Sturmian bounds for H₅⁴⁺ as a piece of the face-centred cubic lattice

Nuclei 1–5, each of charge 1, are fixed at (0,0,0), (1,0,1), (2,0,0), (2,1,1) and (3,2,1), in units of 2.5/√2. An electron in ℝ³, at distances r₁, …, r₅ from them, has H = −½Δ − 1/r₁ − … − 1/r₅ in atomic units. We enclose its ground energy E.

Bounds are rounded outwards (lower ones down, upper ones up), and the ratios Mv/v up for E's lower bound and down for its upper one. Gaps and percentages of −E come from the printed bounds.

The point group is C₁, and no two sites are equivalent. The table gives the distances Rᵢⱼ, the potential of the other charges Zⱼ, and ⟨H⟩ (rounded up) in each nucleus's own 1s orbital. Distances, overlaps and matrices are shown rounded, but used unrounded.
site | to 1 | to 2 | to 3 | to 4 | to 5 | Σ Zⱼ/Rᵢⱼ | 1s energy
1 | 0 | 2.5 | 3.54 | 4.33 | 6.61 | 1.06 | −1.55
2 | 2.5 | 0 | 2.5 | 2.5 | 5 | 1.40 | −1.87
3 | 3.54 | 2.5 | 0 | 2.5 | 4.33 | 1.31 | −1.79
4 | 4.33 | 2.5 | 2.5 | 0 | 2.5 | 1.43 | −1.90
5 | 6.61 | 5 | 4.33 | 2.5 | 0 | 0.982 | −1.47
Site 4 gives E ≤ −1.90, and merging all 5 units of charge gives E ≥ −12.5.

In the inner product of −½Δ + k²/2, k/rᵢ = Σₙ Pᵢₙ/n, where Pᵢₙ projects on the n² Sturmians of shell n about site i (hydrogen orbitals, all with exponent k). So H ≥ −k²/2 exactly when K = Σ ZᵢPᵢₙ/n is at most k (Birman–Schwinger). Past shell N, replacing 1/n by 1/(N+1) raises K and gives a lower bound on E, while replacing it by 0 gives an upper bound. As Σₙ Pᵢₙ = 1, either leaves a finite matrix.

For N = 1, K ≤ 2.5 + ½Σ ZᵢPᵢ₁, and that sum's nonzero eigenvalues are those of Mᵢⱼ = S(Rᵢⱼ)Zⱼ, with the overlap S(R) = (1+kR)e^(−kR). For a positive v, the top one lies between the least and greatest (Mv)ᵢ/vᵢ (Collatz–Wielandt). At k = 3.05, S(2.5) = 0.0042 and the rest are under 0.0005. With v = 1 the greatest ratio is 1.013. So K ≤ 2.5 + 1.013/2 ≤ 3.05, and E ≥ −4.65125.
For the upper bound, K ≥ Σ ZᵢPᵢ₁. At k = 1.35, S(2.5) = 0.150, S(3.54) = 0.049, S(4.33) = 0.020, S(5) = 0.0091 and S(6.61) = 0.0013. Here are M and a v:
M | 1 | 2 | 3 | 4 | 5 | v | Mv/v
1 | 1 | 0.150 | 0.049 | 0.020 | 0.001 | 3 | 1.421
2 | 0.150 | 1 | 0.150 | 0.150 | 0.009 | 6 | 1.353
3 | 0.049 | 0.150 | 1 | 0.150 | 0.020 | 5 | 1.400
4 | 0.020 | 0.150 | 0.150 | 1 | 0.150 | 6 | 1.359
5 | 0.001 | 0.009 | 0.020 | 0.150 | 1 | 3 | 1.351
So K reaches 1.351 ≥ 1.35, and E ≤ −0.91125.

More shells, with k tuned, give these bounds in interval arithmetic.
N | functions | tail 5/(N+1) | lower | upper | gap/(−E) | time
1 | 5 | 5/2 | −4.52 | −0.92 | 174% | 50 ms
2 | 25 | 5/3 | −2.82 | −1.30 | 73% | 50 ms
3 | 70 | 5/4 | −2.31 | −1.65 | 32% | 50 ms
4 | 150 | 1 | −2.17 | −1.86 | 15% | 80 ms
6 | 455 | 5/7 | −2.101 | −2.037 | 3.1% | 0.3 s
8 | 1020 | 5/9 | −2.089 | −2.065 | 1.2% | 1.9 s
10 | 1925 | 5/11 | −2.085 | −2.072 | 0.63% | 7.4 s
From N = 6 to 10 the gap falls like N^−3.1. The upper bound passes site 4's −1.90 by N = 6. An uncertified Ritz calculation in 251 Gaussians gives −2.080.

A cut only misprices the weight beyond it. Here, uncertified, are the N = 10 trial state's weights ⟨Pᵢₙ⟩ in percent, the Gaussians' ⟨1/rᵢ⟩ = −∂E/∂Zᵢ, and the same derivative of the N = 2 lower bound.
site | n=1 | 2 | 3 | 4 | 5 | 6 | 7 | n>7 | ⟨1/rᵢ⟩ | at N=2
1 | 2.0 | 6.4 | 18.7 | 30.2 | 23.6 | 9.6 | 3.3 | 6.2 | 0.334 | 0.819
2 | 26.7 | 28.7 | 25.3 | 13.0 | 2.9 | 1.3 | 0.6 | 1.5 | 0.690 | 1.23
3 | 18.8 | 26.9 | 30.7 | 16.4 | 3.0 | 1.6 | 0.6 | 2.0 | 0.608 | 1.11
4 | 28.0 | 27.2 | 25.1 | 13.7 | 2.8 | 1.0 | 0.6 | 1.6 | 0.694 | 1.20
5 | 0.7 | 3.0 | 10.9 | 22.7 | 26.2 | 18.5 | 8.8 | 9.2 | 0.279 | 0.783
So ⟨−½Δ⟩ ≈ −2.080 + 0.334 + 0.690 + 0.608 + 0.694 + 0.279 ≈ 0.53. Cutting only some sites from 6 shells to 2 drops the lower bound from −2.101 to −2.293 for {5} (9.3% of −E), −2.256 for {1} (7.5%), −2.156 for {3} (2.7%), −2.150 for {4} (2.4%) and −2.148 for {2} (2.3%).

Changing the charge of {4}, at N = 6:
charge | E
0.25 | [−1.721, −1.653]
0.5 | [−1.829, −1.763]
0.75 | [−1.950, −1.887]
1 | [−2.101, −2.037]
1.25 | [−2.326, −2.229]
1.5 | [−2.67, −2.47]
E is concave in it, with slope −⟨1/r₄⟩. So the chords from 1 to 0.25 and 1.25 prove 0.42 ≤ ⟨1/r₄⟩ ≤ 1.16.